Bounds on the magnetization curve of the spin-1/2 Heisenberg antiferromagnet on a bond-depleted checkerboard lattice, J = (1/3, 1/2, 1)

Spins 1/2 sit on an infinite checkerboard lattice with 1/3 of its bonds removed. Its 2D cell has four sites (A, B1, B2, C), and B1(1,0) is B1 shifted by (1,0) cells. Each cell's eight bonds form three symmetry classes:
class 1, J₁ = 1/3: A–B1, A–B1(1,0), A–B2, A–B2(1,0) (making one-dimensional strands)
class 2, J₂ = 1/2: A–C, A–C(0,1) (making chains)
class 3, J₃ = 1: B1–B1(1,0), B2–B2(1,0) (making chains)
H = Σ J Sᵢ·Sⱼ − h Σ Sᶻᵢ counts each bond once, with ħ = 1. Bound the ground-state energy per site e at every h ≥ 0, and the field h* at which all spins become polarized.

Decimal bounds and ranges are rounded outwards (lower ends down, upper ends up), the cone's coefficient of sin²θ up and its highest h down. Gaps come from the rounded bounds.

Let c₁, c₂, c₃ be the mean of ⟨S·S⟩ over each class, and m that of ⟨Sᶻ⟩, which by site letter is m = (1/4)m(A) + (1/2)m(B) + (1/4)m(C). Then e = (1/3)c₁ + (1/4)c₂ + (1/2)c₃ − hm. A piece with total spin T has Tᶻ ≤ T, so any rising line under its levels, plotted against T, is an operator inequality in Tᶻ. Averaged over the piece's symmetry copies, it holds for these means in any state. S₁, S₂, … are a piece's spins as listed, and a sum of spins shares its letter with its quantum number.

The bond A–B1 has levels −3/4, 1/4 at T = 0, 1, so c₁ ≥ max[−3/4, m(A) + m(B) − 3/4].
The bond A–C likewise gives c₂ ≥ max[−3/4, m(A) + m(C) − 3/4].
The bond B1–B1(1,0) likewise gives c₃ ≥ max[−3/4, 2m(B) − 3/4].
(a) On the triangle {A, B1, B1(1,0)}, T = S₁+S₂+S₃ gives S₁·S₂ + S₁·S₃ + S₂·S₃ = (1/2)T(T+1) − 9/8. Its lowest level for each T is −3/4, 3/4 at T = 1/2, 3/2, and Tᶻ averages to m(A) + 2m(B). So
  2c₁ + c₃ ≥ max[−3/4, (3/2)m(A) + 3m(B) − 3/2].
(b) On the two-arm star {B1, B1(1,0), B1(−1,0)}, K = S₂+S₃ and T = S₁+K give S₁·K = (1/2)T(T+1) − (1/2)K(K+1) − 3/8. Its lowest level for each T is −1, 1/2 at T = 1/2, 3/2, and Tᶻ averages to 3m(B). So
  2c₃ ≥ max[−1, (9/2)m(B) − 7/4].
(c) The two-arm star {A, C, C(0,1)} has the levels of (b), and Tᶻ averages to m(A) + 2m(C). So
  2c₂ ≥ max[−1, (3/2)m(A) + 3m(C) − 7/4].

Minimizing e under these, with c₁ ≤ 1/4, c₂ ≤ 1/4, c₃ ≤ 1/4, |m(A)| ≤ 1/2, |m(B)| ≤ 1/2 and |m(C)| ≤ 1/2, gives a broken line:
h | optimal c₁, c₂, c₃ | optimal m(A), m(B), m(C) | e ≥
0 to 1 | −1/8, −1/2, −1/2 | 1/4, 1/8, 0 | −5/12 − (1/8)h
1 to 3/2 | −1/8, −1/8, −1/2 | 1/4, 1/8, 3/8 | −31/96 − (7/32)h
3/2 to 7/4 | −1/8, 1/16, −1/2 | 1/4, 1/8, 1/2 | −53/192 − (1/4)h
7/4 to 7/3 | 1/16, 1/4, −1/2 | 1/2, 1/8, 1/2 | −1/6 − (5/16)h
above 7/3 | 1/4, 1/4, 1/4 | 1/2, 1/2, 1/2 | 13/48 − (1/2)h
As e is concave in h, and its slope is at least −1/2, only the corners need proof, each by a positive combination of the inequalities:
  h = 0: e = (1/6)(2c₁ + c₃) + (1/3)c₃ + (1/4)c₂ ≥ −1/8 − 1/6 − 1/8 = −5/12
  h = 1: e = (1/4)(c₂ − m(A) − m(C)) + (1/4)(c₃ − 2m(B)) + (1/6)(2c₁ + c₃) + (1/12)c₃ ≥ −3/16 − 3/16 − 1/8 − 1/24 = −13/24
  h = 3/2: e = (3/16)(c₃ − 2m(B)) + (1/24)(2c₁ + c₃) + (1/16)(4c₁ + 2c₃ − 3m(A) − 6m(B)) + (7/48)c₃ + (1/16)(4c₂ − 3m(A) − 6m(C)) ≥ −9/64 − 1/32 − 3/16 − 7/96 − 7/32 = −125/192
  h = 7/4: e = (1/16)(−m(C)) + (3/16)(c₃ − 2m(B)) + (1/12)(4c₁ + 2c₃ − 3m(A) − 6m(B)) + (7/48)c₃ + (1/16)(4c₂ − 3m(A) − 6m(C)) ≥ −1/32 − 9/64 − 1/4 − 7/96 − 7/32 = −137/192
  h = 7/3: e = (1/12)(−m(A)) + (1/3)(−m(C)) + (1/4)(c₂ − m(A) − m(C)) + (1/3)(c₃ − 2m(B)) + (1/12)(4c₁ + 2c₃ − 3m(A) − 6m(B)) ≥ −1/24 − 1/6 − 3/16 − 1/4 − 1/4 = −43/48

Trial states give upper bounds. In the cone state the spins have azimuth 0° at A, 105° at B1, 105° at B2, 180° at C, advancing by 165° and 0° per cell along the axes, and one polar angle θ. So e ≤ −0.194 sin²θ + (13/48) cos²θ − (1/2)h cos θ, which is least at cos θ ≈ 0.5378 h, up to 1.
State 1 has all spins up: c₁ = 1/4, c₂ = 1/4, c₃ = 1/4 and m = 1/2, so e ≤ 13/48 − (1/2)h.

The pieces are added one at a time below. Gaps are relative to 0.194, the size of the trial energy at h = 0. The last column is what the inequalities allow once e is at most the trial energy, before that is rounded.
h | e ≥ from bonds | with (a) | with (b) | with (c) | e ≤ | gap | m over its saturated value
0 | −0.813 | −0.563 | −0.480 | −0.417 | −0.194 (cone) | 115% | ≤ 0.60
0.5 | −0.813 | −0.563 | −0.511 | −0.480 | −0.227 (cone) | 130% | ≤ 0.73
1 | −0.813 | −0.563 | −0.542 | −0.542 | −0.328 (cone) | 110% | ≤ 0.86
1.5 | −0.875 | −0.688 | −0.667 | −0.652 | −0.496 (cone) | 80% | 0.10 to 0.96
2 | −0.938 | −0.813 | −0.792 | −0.792 | −0.729 (state 1) | 32% | 0.37 to 1.00

Above h = 7/3 the lower bound equals the polarized state's energy, so h* ≤ 7/3 < 2.334. The cone is lower than that state up to h = 1.859. Small tilts εu, with u = 0, 1, 0, 0 on A, B1, B2, C and reversed with each step along the first axis, do better. As Σ(uᵢ − uⱼ)² is 2, 0 and 4 by class, they change a cell's energy by ε²/2 times hΣSᵢuᵢ² − ΣJSᵢSⱼ(uᵢ − uⱼ)² = (1/2)h − 7/6, which is negative for h < 7/3. So h* = 7/3 exactly.